Exactly solvable pieces for the spin-3/2 Heisenberg model on a 1/4-depleted square lattice, J = (1, 1, 1, 1)

Spins 3/2 sit on an infinite square lattice with 1/4 of its sites removed. Its 2D cell has six sites (A, B1, B2, C, D1, D2), and C(1,0) is C shifted by (1,0) cells. Each cell's eight bonds form four symmetry classes:
class 1, J₁ = 1: A–C, A–C(1,0) (making chains)
class 2, J₂ = 1: B1–B2, B1–B2(−1,0) (making chains)
class 3, J₃ = 1: B1–D1, B2–D2(0,−1) (making dimers)
class 4, J₄ = 1: A–D1, A–D2 (making three-site paths)
H = Σ J Sᵢ·Sⱼ counts each bond once, with ħ = 1. Bound the ground-state energy per site, e.

Decimal bounds are rounded outwards (lower ones down, upper ones up). Gaps and percentages come from the printed numbers.

Let cₖ be the mean of ⟨S·S⟩ over class k. The classes have 1/3, 1/3, 1/3 and 1/3 bonds per site, so e = (1/3)c₁ + (1/3)c₂ + (1/3)c₃ + (1/3)c₄. An operator inequality on a small piece, averaged over its symmetry copies, constrains c₁, c₂, c₃ and c₄ in any state. Minimizing e under such constraints gives a lower bound. A piece's sites are numbered as listed, and a sum of spins shares its letter with its quantum number.

Single bonds allow −15/4 ≤ c₁, c₂, c₃, c₄ ≤ 9/4, so e ≥ −5, with the optimum c = (−15/4, −15/4, −15/4, −15/4).

Stars.
(a) On the two-arm star {D1, A, B1}, K = S₂+S₃ and T = S₁+K give S₁·K = (1/2)T(T+1) − (1/2)K(K+1) − 15/8, with minimum −6 at (K, T) = (3, 3/2) (next −9/2 at (2, 1/2), then −7/2 at (3, 5/2)). Its bonds 1–3 (class 3) and 1–2 (class 4) give c₃ + c₄ ≥ −6, which the last optimum's −15/2 violates.
(b) On the three-arm star {A, C, D1, C(1,0)}, K = S₂+S₃+S₄ and T = S₁+K give S₁·K = (1/2)T(T+1) − (1/2)K(K+1) − 15/8, with minimum −33/4 at (K, T) = (9/2, 3) (next −27/4 at (7/2, 2), then −21/4 at (5/2, 1)). Its bonds 1–2, 1–4 (class 1) and 1–3 (class 4) give 2c₁ + c₄ ≥ −33/4, which the last optimum's −45/4 violates.
(c) The three-arm star {B1, B2, D1, B2(−1,0)} has the levels of (b). Its bonds 1–2, 1–4 (class 2) and 1–3 (class 3) give 2c₂ + c₃ ≥ −33/4, which the last optimum's −45/4 violates.
By (a), (b) and (c), e = (1/6)(c₃ + c₄) + (1/6)(2c₁ + c₄) + (1/6)(2c₂ + c₃) ≥ −1 − 11/8 − 11/8 = −15/4, now at c = (−3, −9/4, −15/4, −9/4).

Trial states give upper bounds.
Put B2, C, D1 and D2 down and A and B1 up, reversing with each step along the second axis. Then 2 of 2, 2 of 2, 2 of 2 and 2 of 2 bonds are antiparallel, so c = (−9/4, −9/4, −9/4, −9/4) and e ≤ −3.
On each antiparallel bond, with i up and j down, now apply exp(−2iθ SˣᵢSʸⱼ), and write s = sin θ, u = cos θ. These gates commute, and a partner of spin S shortens a site's mean spin by u^(2S). Summing 2S over a site's partners gives m = 12 (A), 9 (B1, B2) and 6 (C, D1, D2). With g = uᵐ⁻¹, a gated bond's ⟨S·S⟩ is multiplied by gᵢgⱼ + s(gᵢ + gⱼ):
  c₁ = −(9/4)u¹⁶ − (9/4)su⁵ − (9/4)su¹¹
  c₂ = −(9/4)u¹⁶ − (9/2)su⁸
  c₃ = −(9/4)u¹³ − (9/4)su⁵ − (9/4)su⁸
  c₄ = −(9/4)u¹⁶ − (9/4)su⁵ − (9/4)su¹¹
At s = 0.12, c ≈ (−2.51318, −2.51306, −2.56273, −2.51318) and e ≤ −3.3673.

Each row keeps the pieces above it, except in the last column. Gaps run from the exact fractions above to the −3.3673 of the gated state, relative to its magnitude.
pieces added | inequalities kept for these pieces (the strongest for each left side) | e ≥ | gap | e ≥ from these and single bonds
single bonds | 8 | −5.0000 | 48% | −5.0000
stars | 9 | −3.7500 | 11% | −3.7500
Of the inequalities kept in all rows together, six aren't printed above, as no bound in the table needs them.

So −3.7500 ≤ e ≤ −3.3673. The gated state leaves slack 0.9241 in (a), 0.7105 in (b) and 0.6612 in (c). Multiplied by 1/6, 1/6 and 1/6, that is 40%, 31% and 29% of the gap of 0.3827. With e ≤ −3.3673, the inequalities above force c₁ ≤ −1.101; c₂ ≤ −1.101; c₃ ≤ −0.351; c₄ ≤ −0.351.

Varying J₄ alone also uses:
  2c₁ ≥ −6, from equal weights on the two-arm star {A, C, C(1,0)}
  c₁ + 2c₄ ≥ −33/4, from equal weights on the three-arm star {A, C, D1, D2}
  2c₁ + 2c₄ ≥ −21/2, from equal weights on the four-arm star {A, C, D1, D2, C(1,0)}
The bound is then a broken line:
J₄ | optimal c | e ≥
0 to 3/2 | (−3, −9/4, −15/4, −9/4) | −3 − (3/4)J₄
3/2 to 2 | (−9/4, −21/8, −3, −3) | −21/8 − J₄